Bending He₂H⁴⁺

In shape I: Nuclei 1–3, of charges 2, 1, 2, are fixed in the xy plane with R₁₂ = 1.4, R₂₃ = 1.4 and an angle of 60° at 2, which the x axis bisects. The angle opens to 90° in II, 120° in III, 150° in IV and 170° in V. An electron in ℝ³ has H = −½Δ − Σ Zᵢ/rᵢ in atomic units, Zᵢ being the 3 charges and rᵢ its distances to them. How do I, II, III, IV and V rank by the ground energy E, and by E + U with the nuclear repulsion U?

Bounds are rounded outwards (lower ones down, upper ones up). Differences and the percentage come from the printed bounds.

First, each one's point group, its repulsion, and the upper bound from an atomic orbital exp(−Zᵢrᵢ) on the best site:
I (C₂v): U = 8/1.4 is in [5.714285, 5.714286]. Site 1 feels the potential 3/1.4 ≈ 2.14, and gives E ≤ −4.11.
II (C₂v): U = 4/1.4 + 4/√3.92 is in [4.877447, 4.877448]. Site 1 feels the potential 1/1.4 + 2/1.98 ≈ 1.72, and gives E ≤ −3.71.
III (C₂v): U = 4/1.4 + 4/√5.88 is in [4.506715, 4.506716]. Site 1 feels the potential 1/1.4 + 2/2.42 ≈ 1.54, and gives E ≤ −3.52.
IV (C₂v): U = 4/1.4 + 4/2.704592 is in [4.336108, 4.336109]. Site 1 feels the potential 1/1.4 + 2/2.70 ≈ 1.46, and gives E ≤ −3.44.
V (C₂v): U = 4/1.4 + 4/2.789345 is in [4.291171, 4.291172]. Site 1 feels the potential 1/1.4 + 2/2.79 ≈ 1.43, and gives E ≤ −3.42.

By Lieb's monotonicity theorem, E can't fall if none of the 3 distances shrinks.
E(I) ≤ E(II): going from one to the other stretches R₁₃ from 1.4 to 1.98.
E(II) ≤ E(III): going from one to the other stretches R₁₃ from 1.98 to 2.42.
E(III) ≤ E(IV): going from one to the other stretches R₁₃ from 2.42 to 2.70.
E(IV) ≤ E(V): going from one to the other stretches R₁₃ from 2.70 to 2.79.

Write E = −k²/2. Relative to −½Δ + k²/2, each k/rᵢ has the eigenvalue 1/n on the nth shell of Sturmians (hydrogen orbitals with exponent k) about its site. Raising these to 1/(N+1) past shell N can only strengthen the attraction, and dropping them only weaken it, so finite matrices enclose E (Birman–Schwinger). The table has these enclosures, and how many of the 10 pairs they order.
N | I | II | III | IV | V | by E | by E+U | time
2 | [−4.98, −3.72] | [−4.70, −3.15] | [−4.63, −2.88] | [−4.60, −2.76] | [−4.60, −2.72] | 0 | 0 | 40 ms
4 | [−4.63, −4.45] | [−4.14, −3.88] | [−3.94, −3.58] | [−3.86, −3.43] | [−3.84, −3.39] | 6 | 4 | 30 ms
6 | [−4.583, −4.515] | [−4.072, −3.977] | [−3.85, −3.71] | [−3.74, −3.59] | [−3.72, −3.55] | 7 | 7 | 60 ms
8 | [−4.570, −4.536] | [−4.052, −4.005] | [−3.815, −3.753] | [−3.708, −3.635] | [−3.680, −3.603] | 9 | 8 | 0.1 s
12 | [−4.562, −4.550] | [−4.041, −4.023] | [−3.800, −3.777] | [−3.690, −3.662] | [−3.661, −3.632] | 10 | 9 | 0.7 s

N = 12 leaves open IV/V in E + U. The ground state is invariant under its point group, and the same shells give a floor ρ under the second invariant level. So an invariant Gaussian trial function with variance σ² has Temple's E ≥ ⟨H⟩ − σ²/(ρ − ⟨H⟩).
IV: 142 functions (1.4 s) give E ≤ ⟨H⟩ ≤ −3.6789075 and σ² ≤ 0.000113; with ρ = −2.27, E(IV) ≥ −3.6789075 − 0.000113/1.4089075 ≥ −3.678988.
V: 142 functions (1.2 s) give E ≤ ⟨H⟩ ≤ −3.6496687 and σ² ≤ 0.000119; with ρ = −2.26, E(V) ≥ −3.6496687 − 0.000119/1.3896687 ≥ −3.649755.

With the best bounds above, the differences in E are II − I in [0.509, 0.539], III − II in [0.223, 0.264], IV − III in [0.098, 0.122] and V − IV in [0.02915, 0.02932]. So I < II < III < IV < V. The widest enclosure is 2.6% of the least difference between I and V, 0.900245. The differences in E + U are IV − V in [0.01561, 0.01579], III − IV in [0.049, 0.073], II − III in [0.106, 0.148] and I − II in [0.297, 0.328]. So V < IV < III < II < I.